LiHe⁴⁺ at a bond length of 0.6: from a local energy fitted at a few configurations to a proof

An electron moves around two fixed nuclei on the z axis: A, of charge 3, at z = −0.3, and B, of charge 2, at z = 0.3. Its distances are a from A and b from B. E is the ground-state energy. In atomic units, without the constant Coulomb energy between A and B,
  H = −∇²/2 + V, with V = −3/a − 2/b.
A large variational calculation gives E ≈ −8.03604 (computed), and the continuum starts at 0. The task is to prove a lower bound without a basis set.

Use the prolate spheroidal coordinates λ = 5(a + b)/3 and μ = 5(a − b)/3, and let p = λ² − μ², so that λ ≥ 1, −1 ≤ μ ≤ 1 and V = 10μ/(3p) − 50λ/(3p). The lowest state is unique and has no nodes, so it is a function of λ and μ. With Δ = ∇²,
  |∇λ|² = 100(λ² − 1)/(9p), |∇μ|² = 100(1 − μ²)/(9p), ∇λ·∇μ = 0, Δλ = 200λ/(9p), Δμ = −200μ/(9p).

The local energy of φ = exp(−S) is
  W = Hφ/φ = V + ΔS/2 − |∇S|²/2.
For any state ψ of this form, integration by parts gives ⟨ψ|H − W|ψ⟩ = ∫|∇ψ − ψ∇φ/φ|²/2 ≥ 0, so E ≥ inf W (Barta's inequality). Here S must be finite inside the region. It may have cusps, but no kink across a surface, which would add a delta function to W. It is easy to choose the coefficients that maximize the lowest W on a sample of configurations, but that proves nothing, since the optimum tends to push W down wherever it is not sampled. So minimize W numerically to find a counterexample, a simple configuration where W is lower, add it to the sample, and optimize again. The coefficients are rounded one at a time, optimizing the rest again. Rounding can lower W a little. The final bound is a round number just below inf W, and its gap to E comes from the printed numbers. Where W can diverge, the constraint is that its leading coefficient is not negative. Limits are for ε → 0⁺.

Take S = αλ + βμ + γ/(4 − μ) + δ/(2 − μ), for which
  W = −50α²(λ² − 1)/(9p) + 50(2α − 3)λ/(9p) + 10(3 − 10β)μ/(9p) − 100δμ/(9p(2 − μ)²) + 100δ(1 − μ²)/(9p(2 − μ)³) − 100γμ/(9p(4 − μ)²) + 100γ(1 − μ²)/(9p(4 − μ)³) − 50(1 − μ²)(β + δ/(2 − μ)² + γ/(4 − μ)²)²/(9p).
The last two terms of S were picked by scanning about 30 simple ones, with constants sized from the variational wave function. That scan already optimized S over all configurations, and proved E ≥ −8.226 with
  S = 1.1λ + 1.47μ − 20.1/(4 − μ) + 0.63/(2 − μ).
Here the coefficients are found again from a sample, and the known optimum's gap to E sets how finely to round, and when to stop.

Begin with a sample of typical configurations, drawn at random from the variational wave function and moved to the nearest points of a coarse grid:
  λ = 4, μ = 1 (on the axis, 0.90 from B): W = −50α²/9 + 80α/27 − 20β/27 − 20γ/243 − 20δ/27 − 38/9
  λ = 3, μ = 1 (on the axis, 0.60 from B): W = −50α²/9 + 25α/6 − 25β/18 − 25γ/162 − 25δ/18 − 35/6
  λ = 1.5, μ = −1 (on the axis, 0.15 from A): W = −50α²/9 + 40α/3 + 80β/9 + 16γ/45 + 80δ/81 − 68/3
  λ = 2, μ = 0 (in the midplane): W ≈ −8.333 + 5.556α + 0.0434γ + 0.3472δ − (2.041α)² − (1.179β + 0.07366γ + 0.2946δ)²
  λ = 1.5, μ = 0.5 (0.30 from B): W ≈ −11.667 + 8.3333α − 2.7778β − 0.12958γ − (1.8634α)² − (1.4434β + 0.11783γ + 0.6415δ)²

Round 1. The best coefficients for the sample are about δ = 5.1, γ = −59.8, β = 2.775 and α = 0.73, and the lowest W in it is then −7.461. That is above the computed E, so W must be lower somewhere else.
A counterexample is λ = 1 + ε, μ = 1 (at B), where
  εW → 50α/9 − 50β/9 − 50γ/81 − 50δ/9 − 20/3.
With these coefficients that is −9.4, so W → −∞. Add it to the sample.

Round 2. The best coefficients for the sample are about δ = 2.2, γ = −43, β = 2.291 and α = 0.914, and the lowest W in it is then −7.873. That is above the computed E, so W must be lower somewhere else.
A counterexample is λ = 1, μ = ε − 1 (at A), where
  εW → 50α/9 + 50β/9 + 2γ/9 + 50δ/81 − 10.
With these coefficients that is −0.39, so W → −∞. Add it to the sample.

Round 3. The best coefficients for the sample are about δ = 1.9, γ = −39, β = 2.19 and α = 0.96, and the lowest W in it is then −7.945. That is above the computed E, so W must be lower somewhere else.
A counterexample is λ = 1, μ = −0.9 (between A and B, 0.030 from A), where
  W ≈ −103.51 + 58.48α + 52.632β + 2.2865γ + 6.7138δ − (2.357β + 0.098168γ + 0.28026δ)².
With these coefficients that is −12.00. Add it to the sample.

Round 4. The best coefficients for the sample are about δ = 1.3, γ = −29.8, β = 1.85 and α = 1.04, and the lowest W in it is then −8.040.
A counterexample is λ = 1, μ = −0.5 (between A and B, 0.15 from A), where
  W ≈ −24.44 + 14.81α + 7.407β + 0.4877γ + 1.896δ − (2.357β + 0.1164γ + 0.3771δ)².
With these coefficients that is −9.31. Add it to the sample.

Round 5. The best coefficients for the sample are about δ = 0.9, γ = −23.32, β = 1.58 and α = 1.09, and the lowest W in it is then −8.096.
A counterexample is λ = 1.1, μ = 1 (on the axis, 0.030 from B), where
  W ≈ −71.43 + 58.2α − 52.91β − 5.879γ − 52.91δ − (2.357α)².
With these coefficients that is −8.711. Add it to the sample.

Round 6. The best coefficients for the sample are about δ = 0.88, γ = −23.3, β = 1.581 and α = 1.09, and the lowest W in it is then −8.099.
A counterexample is λ = 1.3, μ = −0.6 (0.21 from A), where
  W ≈ −17.794 + 10.86α + 5.0125β + 0.29182γ + 1.0457δ − (1.6977α)² − (1.635β + 0.07727γ + 0.24187δ)².
With these coefficients that is −8.330. Add it to the sample.

Round 7. The best coefficients for the sample are about δ = 0.74, γ = −21.1, β = 1.5 and α = 1.111, and the lowest W in it is then −8.153.
A counterexample is λ = 1.3, μ = 1 (on the axis, 0.090 from B), where
  W ≈ −26.57 + 20.934α − 16.103β − 1.7892γ − 16.103δ − (2.357α)².
With these coefficients that is −8.488. Add it to the sample.

Round 8. The best coefficients for the sample are about δ = 0.71, γ = −21, β = 1.498 and α = 1.113, and the lowest W in it is then −8.159.
A counterexample is λ = 1.5, μ = 1 (on the axis, 0.15 from B), where
  W = −50α²/9 + 40α/3 − 80β/9 − 80γ/81 − 80δ/9 − 52/3.
With these coefficients that is −8.261. Add it to the sample.

Round 9. The best coefficients for the sample are about δ = 0.69, γ = −21, β = 1.5 and α = 1.112, and the lowest W in it is then −8.163.
A counterexample is λ = 1.6, μ = −0.7 (0.27 from A), where
  W ≈ −14.0097 + 8.5883α + 3.75738β + 0.196461γ + 0.654496δ − (2.04617α)² − (1.16994β + 0.0529624γ + 0.160486δ)².
With these coefficients that is −8.242. Add it to the sample.

Round 10. The best coefficients for the sample are about δ = 0.82, γ = −23.1, β = 1.614 and α = 1.107, and the lowest W in it is then −8.205.
A counterexample is λ = 1.5, μ = 0 (in the midplane), where
  W ≈ −11.111 + 7.4074α + 0.07716γ + 0.61728δ − (1.7568α)² − (1.5713β + 0.098209γ + 0.39284δ)².
With these coefficients that is −8.317. Add it to the sample.

Round 11. The best coefficients for the sample are about δ = 0.64, γ = −20.3, β = 1.48 and α = 1.1, and the lowest W in it is then −8.213.
No configuration is much lower now. With S = 1.1λ + 1.48μ − 20.3/(4 − μ) + 0.64/(2 − μ), the inequality W ≥ −8.23, with its denominators cleared, was verified rigorously for all configurations by Bernstein subdivision. That proves E ≥ −8.23, which leaves a gap of 0.19 to the computed E. This bound is worse than the −8.226 that the scan had already proved. Without rounding, the lowest W in the sample could reach −8.210 (computed). So no coefficients can give more than about that, and the rest of the gap needs more terms.